A characteristic polynomial for a lattice exciton on a cube

The bonds ⟨ij⟩ are 1–2, 1–4, 1–5, 2–3, 2–6, 3–4, 3–7, 4–8, 5–6, 5–8, 6–7, 7–8. An electron hops with amplitude −t and a hole with −t′. They have energy U on the same site and V on bonded sites. Enclose the lowest eigenvalue E₀ for
  (a) t = 1; t′ = 2; U = −3; V = 0
  (b) t = 1; t′ = 4; U = −6; V = 0

Bounds are rounded outwards (lower ones down, upper ones up). Percentages come from the rounded numbers as printed.

(a) Let ψ depend on the particles' sites, in the order named. No off-diagonal element is positive, so by Perron–Frobenius some ground state is nonnegative and has every symmetry. Up to the site permutations (1 2 3 7 8 5)(4 6), (1 3)(5 7) and (1 6)(4 7), the amplitudes (with their weights) are ψ₁ on [1,1] (8), ψ₂ on [1,2] (24), ψ₃ on [1,3] (24), ψ₄ on [1,7] (8). The weight w counts the configurations that share an amplitude. H is symmetric for the squared norm Σ wψ², and ⟨H⟩ = Σ wψ(Hψ)/Σ wψ². On the amplitudes, H acts as
  (Hψ)₁ = −3ψ₁ − 9ψ₂
  (Hψ)₂ = −3ψ₁ − 6ψ₃
  (Hψ)₃ = −6ψ₂ − 3ψ₄
  (Hψ)₄ = −9ψ₃
The sums of the principal minors, size by size, are −3; −27 − 36 − 27 = −90; 108 + 81 = 189; 729. So q(x) = det(x − H) = x⁴ + 3x³ − 90x² − 189x + 729.

Expand about a whole number just below the spectrum: q(−10 + u) = u⁴ − 37u³ + 420u² − 1489u + 619. The roots u are real because H is Hermitian, and positive because the signs alternate. With cₖ the coefficient of uᵏ, Σ 1/u = −c₁/c₀ and Σ 1/u² = (c₁² − 2c₀c₂)/c₀², and each sum exceeds the term of the lowest root. Σ 1/u = 1489/619 gives E₀ ≥ −9.5843 (Newton's step), and Σ 1/u² = (1489² − 2·619·420)/619² gives E₀ ≥ −10 + 619/√1697161 ≥ −9.5249. The quotient of the sums is a weighted mean of the roots, so E₀ ≤ −10 + 1489·619/1697161 ≤ −9.4569. The trial state ψ = (10, 7, 6, 6) has Hψ = (−93, −66, −60, −54) and ⟨H⟩ = (−7440 − 11088 − 8640 − 2592)/(800 + 1176 + 864 + 288) = −3720/391 ≤ −9.5140.

Hence −9.5249 ≤ E₀ ≤ −9.5140, a gap of 0.17% of the trial energy's depth below the best unsymmetrized configuration (at −3). Numerically (uncertified) E₀ ≈ −9.5227, so the upper bound has 80% of the slack.

(b) Now
  (Hψ)₁ = −6ψ₁ − 15ψ₂
  (Hψ)₂ = −5ψ₁ − 10ψ₃
  (Hψ)₃ = −10ψ₂ − 5ψ₄
  (Hψ)₄ = −15ψ₃
The minors add to −6; −75 − 100 − 75 = −250; 600 + 450 = 1050; 5625. So q(x) = x⁴ + 6x³ − 250x² − 1050x + 5625.

Now q(−17 + u) = u⁴ − 62u³ + 1178u² − 7000u + 5268. Σ 1/u = 1750/1317 gives E₀ ≥ −16.2475, and Σ 1/u² = (7000² − 2·5268·1178)/5268² gives E₀ ≥ −17 + 5268/√36588592 ≥ −16.1291. Their quotient gives E₀ ≤ −17 + 7000·5268/36588592 ≤ −15.9921. The trial state ψ = (9, 6, 5, 5) has Hψ = (−144, −95, −85, −75) and ⟨H⟩ = (−10368 − 13680 − 10200 − 3000)/(648 + 864 + 600 + 200) = −4656/289 ≤ −16.1107.

Hence −16.1291 ≤ E₀ ≤ −16.1107, a gap of 0.18% of the trial energy's depth below the best unsymmetrized configuration (at −6). Numerically E₀ ≈ −16.1242, so the upper bound has 73% of the slack.